Anticommutation bounds for the Ising–Dzyaloshinskii–Moriya model on a 9-site fragment of the square lattice

With Pauli matrices X, Y, Z on 9 sites, H is the sum of
−2ZᵢZⱼ + XᵢYⱼ − YᵢXⱼ on i–j = 1–3, 2–3, 2–5, 3–6, 4–5, 4–8, 5–6, 5–9, 7–8, 8–9
Bound its lowest eigenvalue E₀.

Bounds, including those on the stars' eigenvalues, are rounded outwards (lower ones down, upper ones up). Percentages come from the printed bounds.

The 30 terms alone give E₀ ≥ −10×2 − 20×1 = −40. If strings P anticommute in pairs, (Σ cP)² = Σ c². Split H into such groups, and add up their minima:
  −2Z₁Z₃ + X₂Y₃ + X₃Y₆ ≥ −√6
  X₁Y₃ − Y₂X₃ − 2Z₃Z₆ ≥ −√6
  −Y₁X₃ − 2Z₂Z₃ − Y₃X₆ ≥ −√6
  −2Z₂Z₅ + X₄Y₅ + X₅Y₉ ≥ −√6
  X₂Y₅ + X₅Y₆ − 2Z₅Z₉ ≥ −√6
  −Y₂X₅ − 2Z₄Z₅ − Y₅X₆ ≥ −√6
  −Y₄X₅ − 2Z₅Z₆ − Y₅X₉ ≥ −√6
  −2Z₄Z₈ + X₇Y₈ + X₈Y₉ ≥ −√6
  X₄Y₈ − Y₇X₈ − 2Z₈Z₉ ≥ −√6
  −Y₄X₈ − 2Z₇Z₈ − Y₈X₉ ≥ −√6
So E₀ ≥ −10×√6 ≥ −24.495.

Or split H into stars, each with half of each of one site's bonds. Their lowest eigenvalues are at least −1.001 for {1,7}, −2.001 for {2,4,6,9}, −3.001 for {3,8} and −4.001 for {5}, so E₀ ≥ −20.009.

From above, take a stabilizer state with Z₁Z₃ = Z₂Z₃ = Z₂Z₅ = Z₃Z₆ = Z₄Z₅ = Z₄Z₈ = Z₅Z₉ = Z₇Z₈ = +1. Then Z₅Z₆ = Z₂Z₃·Z₂Z₅·Z₃Z₆ = +1 and Z₈Z₉ = Z₄Z₅·Z₄Z₈·Z₅Z₉ = +1. The other 20 terms average 0, as each anticommutes with one of these (X₁Y₃ with Z₂Z₃, Y₁X₃ with Z₂Z₃, X₂Y₃ with Z₁Z₃, Y₂X₃ with Z₁Z₃, X₂Y₅ with Z₂Z₃, Y₂X₅ with Z₂Z₃, X₃Y₆ with Z₁Z₃, Y₃X₆ with Z₁Z₃, …). So E₀ ≤ −10×2 = −20.

Diagonalization certifies −20.00001 ≤ E₀ ≤ −19.99999. Relative to that upper bound, the groups are 22% off, the stars 0.045% and the stabilizer state <0.001%. A moment bound minimizes ⟨H⟩ requiring only ⟨O†O⟩ ≥ 0, for O in the span of 1 and:
  the 27 single Paulis (60 moments after symmetry): no gain over −40
  the 30 terms, knowing only which anticommute (Lovász): E₀ ≥ −24.495, 22% off
  the terms, with their true products (168 moments): E₀ ≥ −20.00001, <0.001% off
  + all strings on a site or bond (357 moments): E₀ ≥ −20.00001, <0.001% off
  + products of touching terms (1545 moments, 2 s): E₀ ≥ −20.00001, <0.001% off
  + products of any two terms (3585 moments, 33 s): E₀ ≥ −20.00001, <0.001% off

Uncertified means of each type of term:
term | Lovász | last relaxation | a ground state
ZZ | 0.816 | 1.000 | 1.000
XY | −0.408 | 0.000 | 0.000
YX | 0.408 | 0.000 | 0.000